Ground-state phase diagram of the hard-core lattice gas on the pyrochlore lattice

The infinite pyrochlore lattice has sites (0,0,0), (1,1,0), (1,0,1), (0,1,1), repeated with periods (2,2,0), (2,0,2) and (0,2,2), with metric R² = x² + y² + z². Each site has an occupation n = 0 or 1, and H = Σ V nᵢnⱼ − Σ μ nᵢ, counting each pair once, with couplings labelled by symmetry class. No two particles may form a pair of class 1 or 2.

class | R² | example | pairs per site
1 | 2 | (0,0,0) to (1,1,0) | 3
2 | 6 | (0,0,0) to (2,−1,1) | 6
3 | 8 | (0,0,0) to (−2,2,0), no site at its midpoint | 3
4 | 10 | (0,0,0) to (−3,1,0) | 6

Bound the ground-state energy per site, E₀, for all real V₃, V₄ and μ.

With spatial averages θ = ⟨n⟩ and P = ⟨nᵢnⱼ⟩, the energy per site is E = −μθ + 3V₃P₃ + 6V₄P₄. An inequality that holds in every state of a small cluster can be averaged over all the cluster's symmetry images. That makes it a linear constraint on these moments in any configuration, periodic or not. Below, a, b, c, … are the values on a cluster's sites, in order, and brackets give the classes of their pairs.

On the tetrahedron a (4,0,0), b (1,1,0), c (2,2,0), d (1,0,1) [bc, bd, cd excluded; ac in class 3; ab, ad in 4], the integer N = b+c+d−a has ⟨N⟩ = 2θ and ⟨N²⟩ = 4θ − 2P₃ − 4P₄, so N(N−1) ≥ 0 gives L₁ = θ − P₃ − 2P₄ ≥ 0.
On the 8-site cluster a (1,1,0), b (2,2,0), c (1,0,1), d (0,1,1), e (3,2,1), f (2,3,1), g (2,0,2), k (3,1,2) [ab, ac, ad, ae, af, ag, bc, bd, be, bf, bk, cd, cg, ck, dg, ef, eg, ek, fk, gk excluded; ak, bg, ce, df in 3; cf, de, dk, fg in 4], N = a+b+c+d+e+f+g+k has ⟨N⟩ = 8θ and ⟨N²⟩ = 8θ + 8P₃ + 8P₄, so (N−1)(N−2) ≥ 0 gives L₂ = 1 − 8θ + 4P₃ + 4P₄ ≥ 0.
On a (1,1,0), b (2,2,0), c (1,0,1), d (0,1,1), e (3,2,1), f (2,3,1), g (2,0,2), k (3,1,2), l (0,2,2), m (1,3,2), o (2,1,3), p (1,2,3) [42 pairs excluded; ak, am, bg, bl, ce, cp, df, do, ep, fo, gl, km in 3; ao, ap, bo, bp, cf, cm, de, dk, el, fg, gm, kl in 4], N = a+b+c+d+e+f+g+k+l+m+o+p has ⟨N⟩ = 12θ and ⟨N²⟩ = 12θ + 24P₃ + 24P₄, so (N−1)(N−2) ≥ 0 gives L₃ = 1 − 12θ + 12P₃ + 12P₄ ≥ 0.

These, with the obvious P₃ ≥ 0 and P₄ ≥ 0, enclose a polytope with 5 vertices. As E is linear, its least value at a vertex bounds E₀ from below.

vertex | k with Lₖ = 0 | θ | P₃ | P₄ | E
I | 1, 2 | 1/4 | 1/4 | 0 | (3V₃ − μ)/4
II | 1 | 0 | 0 | 0 | 0
III | 2, 3 | 1/6 | 1/12 | 0 | (3V₃ − 2μ)/12
IV | 3 | 1/12 | 0 | 0 | −μ/12
V | 1, 2, 3 | 1/6 | 0 | 1/12 | (3V₄ − μ)/6

Periodic structures realize these:
I: particles only where x − y − z ≡ 2 mod 4 (4-site cell, space group R-3m).
II: the empty lattice.
III: particles only where 5x + 3y + z ≡ 2, 6 mod 12 (12-site cell, space group C2/m).
IV: particles only where 5x + 3y + z ≡ 2 mod 12 (12-site cell, space group C2/m).
V: particles only at (0,0,0), (2,2,0), (−1,3,0), (1,5,0), (1,−2,3), (−1,0,3), (2,1,3), (0,3,3), with periods (4,4,0), (4,−4,0), (2,0,6) (48-site cell, space group C2/c).

As all 5 are realized, the bound is always exact. A realized vertex is a ground state wherever no adjacent vertex (in brackets) is lower:
I: μ ≥ 3V₃ (II), μ ≥ 6V₃ (III), 6V₄ + μ ≥ 9V₃ (V).
II: 3V₃ ≥ μ (I), μ ≤ 0 (IV), 3V₄ ≥ μ (V).
III: 6V₃ ≥ μ (I), μ ≥ 3V₃ (IV), 2V₄ ≥ V₃ (V).
IV: μ ≥ 0 (II), 3V₃ ≥ μ (III), 6V₄ ≥ μ (V).
V: 9V₃ ≥ 6V₄ + μ (I), μ ≥ 3V₄ (II), V₃ ≥ 2V₄ (III), μ ≥ 6V₄ (IV).

The last table starts from the box in which each moment has its own range, and admits the Lₖ by cluster size. It counts the region's vertices and those that a structure realizes. The searches whose results were kept took 0.1 s, with candidate clusters and inequalities already listed.

inequalities | vertices | realized | relative volume
none | 8 | 1 | 2590
up to 4 sites | 4 | 1 | 216
up to 8 sites | 4 | 3 | 1.13
up to 12 sites | 5 | 5 | 1.00